Positive operators on three qubits: is AB + BA ≥ 0?

X, Y, Z are Pauli matrices, and a string is a product of them. Show that A and B are nonnegative, and decide whether AB + BA ≥ 0, as it would be for numbers.
  (a) A = 8 − 3Z₂ − 2Y₁Y₂ + 4X₁Z₃; B = 6 + 2X₂ − 3X₁X₂ + 2X₁Z₂
  (b) A = 7 − Z₂ − Y₁Y₂ − 4X₁Z₃; B = 6 − X₂ − 4X₁X₂ − 3X₁Z₂
  (c) A = 4 + Z₂ + 2Y₁Y₂ + X₁Z₃; B = 6 − 4X₂ − X₁X₂ − 2X₁Z₂
  (d) A = 6 + 4Z₂ + 2Y₁Y₂ − X₁Z₃; B = 7 + 2X₂ + 4X₁X₂ + 2X₁Z₂

Bounds are rounded outwards (lower ones down, upper ones up).

(a) A sum Σ aP of mutually anticommuting strings squares to Σ a², so it is at least −√(Σ a²). Splitting the terms into such groups,
  −2Y₁Y₂ + 4X₁Z₃ ≥ −√(4 + 16) = −2√5
  −3Z₂ ≥ −3
and A ≥ 5 − 2√5 ≥ 0.52. Likewise
  −3X₁X₂ + 2X₁Z₂ ≥ −√(9 + 4) = −√13
  2X₂ ≥ −2
and B ≥ 4 − √13 ≥ 0.39. If A and B commuted, that would settle it. But AB − BA = −12iY₂ + 18iX₁Y₂ + 8iY₁Z₂.

Anticommuting pairs drop out of the symmetric product: AB + BA = 96 − 12X₁ − 36Z₂ − 12Z₁Z₂ − 8Z₁X₂ − 24Y₁Y₂ + 16X₁X₂Z₃ − 24X₂Z₃ + 16Z₂Z₃ + 48X₁Z₃ + 32X₂ − 48X₁X₂ + 32X₁Z₂. The question is whether M = AB + BA = 96 + 4H is nonnegative, where H = −3X₁ − 9Z₂ − 3Z₁Z₂ − 2Z₁X₂ − 6Y₁Y₂ + 4X₁X₂Z₃ − 6X₂Z₃ + 4Z₂Z₃ + 12X₁Z₃ + 8X₂ − 12X₁X₂ + 8X₁Z₂.

Take the state (unnormalized, with Z = 1 on ↑):
  5|↑↑↑⟩ − 2|↑↓↑⟩ − 5|↓↑↑⟩ + |↓↓↑⟩ on sites 1, 2 and 3, with ⟨X₁⟩ = ⟨X₁Z₃⟩ = −54/55, ⟨X₂⟩ = ⟨X₂Z₃⟩ = −6/11, ⟨Z₂⟩ = ⟨Z₂Z₃⟩ = 9/11, ⟨X₁X₂⟩ = ⟨X₁X₂Z₃⟩ = 6/11, ⟨X₁Z₂⟩ = −46/55, ⟨Y₁Y₂⟩ = 2/11, ⟨Z₁X₂⟩ = −2/11, ⟨Z₁Z₂⟩ = −3/55
This gives ⟨H⟩ = −3·(−54/55) − 9·(9/11) − 3·(−3/55) − 2·(−2/11) − 6·(2/11) + 4·(6/11) − 6·(−6/11) + 4·(9/11) + 12·(−54/55) + 8·(−6/11) − 12·(6/11) + 8·(−46/55) = −282/11 ≤ −25.6363. Then ⟨M⟩ = 96 + 4·(−282/11) = −72/11 ≤ −6.5454, so the inequality is false. M's least eigenvalue (uncertified) is about −6.631.

(b) Grouping the terms,
  −Y₁Y₂ − 4X₁Z₃ ≥ −√(1 + 16) = −√17
  −Z₂ ≥ −1
and A ≥ 6 − √17 ≥ 1.87. Likewise
  −4X₁X₂ − 3X₁Z₂ ≥ −√(16 + 9) = −5
  −X₂ ≥ −1
and B ≥ 0. But AB − BA = 2iY₂ + 8iX₁Y₂ − 2iY₁Z₂.

Now AB + BA = 84 + 6X₁ − 12Z₂ − 8Z₁Z₂ + 6Z₁X₂ − 12Y₁Y₂ + 8X₁X₂Z₃ + 32X₂Z₃ + 24Z₂Z₃ − 48X₁Z₃ − 14X₂ − 56X₁X₂ − 42X₁Z₂. The question is whether M = AB + BA = 84 + 2H is nonnegative, where H = 3X₁ − 6Z₂ − 4Z₁Z₂ + 3Z₁X₂ − 6Y₁Y₂ + 4X₁X₂Z₃ + 16X₂Z₃ + 12Z₂Z₃ − 24X₁Z₃ − 7X₂ − 28X₁X₂ − 21X₁Z₂.

Take these blocks side by side:
  |↑↑⟩ + |↓↑⟩ on sites 1 and 3, with ⟨X₁⟩ = ⟨Z₃⟩ = ⟨X₁Z₃⟩ = 1, ⟨Y₁⟩ = ⟨Z₁⟩ = 0
  5|↑⟩ + 2|↓⟩ on site 2, with ⟨X₂⟩ = 20/29, ⟨Y₂⟩ = 0, ⟨Z₂⟩ = 21/29
A term's mean is the product of its parts' means in the blocks. This gives ⟨H⟩ = 3 − 6·(21/29) + 4·(20/29) + 16·(20/29) + 12·(21/29) − 24 − 7·(20/29) − 28·(20/29) − 21·(21/29) = −1224/29 ≤ −42.2068. Then ⟨M⟩ = 84 + 2·(−1224/29) = −12/29 ≤ −0.4137, so the inequality is false. M's least eigenvalue is about −0.537.

(c) Grouping the terms,
  2Y₁Y₂ + X₁Z₃ ≥ −√(4 + 1) = −√5
  Z₂ ≥ −1
and A ≥ 3 − √5 ≥ 0.76. Likewise
  −4X₂ − 2X₁Z₂ ≥ −√(16 + 4) = −2√5
  −X₁X₂ ≥ −1
and B ≥ 5 − 2√5 ≥ 0.52. But AB − BA = −8iY₂ − 2iX₁Y₂ + 16iY₁Z₂.

Now AB + BA = 48 − 4X₁ + 12Z₂ + 4Z₁Z₂ − 8Z₁X₂ + 24Y₁Y₂ − 8X₁X₂Z₃ − 2X₂Z₃ − 4Z₂Z₃ + 12X₁Z₃ − 32X₂ − 8X₁X₂ − 16X₁Z₂. The question is whether M = AB + BA = 48 + 2H is nonnegative, where H = −2X₁ + 6Z₂ + 2Z₁Z₂ − 4Z₁X₂ + 12Y₁Y₂ − 4X₁X₂Z₃ − X₂Z₃ − 2Z₂Z₃ + 6X₁Z₃ − 16X₂ − 4X₁X₂ − 8X₁Z₂.

Take the state:
  5|↑↑↓⟩ + 4|↑↓↓⟩ + 3|↓↑↓⟩ + 5|↓↓↓⟩ on sites 1, 2 and 3, with ⟨X₁⟩ = ⟨X₂⟩ = 14/15, ⟨Z₂⟩ = −7/75, ⟨X₁X₂⟩ = 74/75, ⟨X₁Z₂⟩ = −2/15, ⟨X₁Z₃⟩ = ⟨X₂Z₃⟩ = −14/15, ⟨Y₁Y₂⟩ = −26/75, ⟨Z₁X₂⟩ = 2/15, ⟨Z₁Z₂⟩ = 1/3, ⟨Z₂Z₃⟩ = 7/75, ⟨X₁X₂Z₃⟩ = −74/75
This gives ⟨H⟩ = −2·(14/15) + 6·(−7/75) + 2·(1/3) − 4·(2/15) + 12·(−26/75) − 4·(−74/75) + 14/15 − 2·(7/75) + 6·(−14/15) − 16·(14/15) − 4·(74/75) − 8·(−2/15) = −1888/75 ≤ −25.1733. Then ⟨M⟩ = 48 + 2·(−1888/75) = −176/75 ≤ −2.3466, so the inequality is false. M's least eigenvalue is about −2.450.

(d) Grouping the terms,
  4Z₂ + 2Y₁Y₂ ≥ −√(16 + 4) = −2√5
  −X₁Z₃ ≥ −1
and A ≥ 5 − 2√5 ≥ 0.52. Likewise
  4X₁X₂ + 2X₁Z₂ ≥ −√(16 + 4) = −2√5
  2X₂ ≥ −2
and B ≥ 5 − 2√5 ≥ 0.52. But AB − BA = 16iY₂ + 32iX₁Y₂ − 8iY₁Z₂.

Now AB + BA = 84 + 16X₁ + 56Z₂ − 16Z₁Z₂ + 8Z₁X₂ + 28Y₁Y₂ − 4X₁X₂Z₃ − 8X₂Z₃ − 4Z₂Z₃ − 14X₁Z₃ + 24X₂ + 48X₁X₂ + 24X₁Z₂. The question is whether M = AB + BA = 84 + 2H is nonnegative, where H = 8X₁ + 28Z₂ − 8Z₁Z₂ + 4Z₁X₂ + 14Y₁Y₂ − 2X₁X₂Z₃ − 4X₂Z₃ − 2Z₂Z₃ − 7X₁Z₃ + 12X₂ + 24X₁X₂ + 12X₁Z₂.

Take the state:
  |↑↑↑⟩ − 4|↑↓↑⟩ + 2|↓↑↑⟩ − 4|↓↓↑⟩ on sites 1, 2 and 3, with ⟨X₁⟩ = ⟨X₁Z₃⟩ = 36/37, ⟨X₂⟩ = ⟨X₁X₂⟩ = ⟨X₂Z₃⟩ = ⟨X₁X₂Z₃⟩ = −24/37, ⟨Z₂⟩ = ⟨Z₂Z₃⟩ = −27/37, ⟨X₁Z₂⟩ = −28/37, ⟨Y₁Y₂⟩ = −8/37, ⟨Z₁X₂⟩ = 8/37, ⟨Z₁Z₂⟩ = −3/37
This gives ⟨H⟩ = 8·(36/37) + 28·(−27/37) − 8·(−3/37) + 4·(8/37) + 14·(−8/37) − 2·(−24/37) − 4·(−24/37) − 2·(−27/37) − 7·(36/37) + 12·(−24/37) + 24·(−24/37) + 12·(−28/37) = −1778/37 ≤ −48.0540. Then ⟨M⟩ = 84 + 2·(−1778/37) = −448/37 ≤ −12.1081, so the inequality is false. M's least eigenvalue is about −12.389.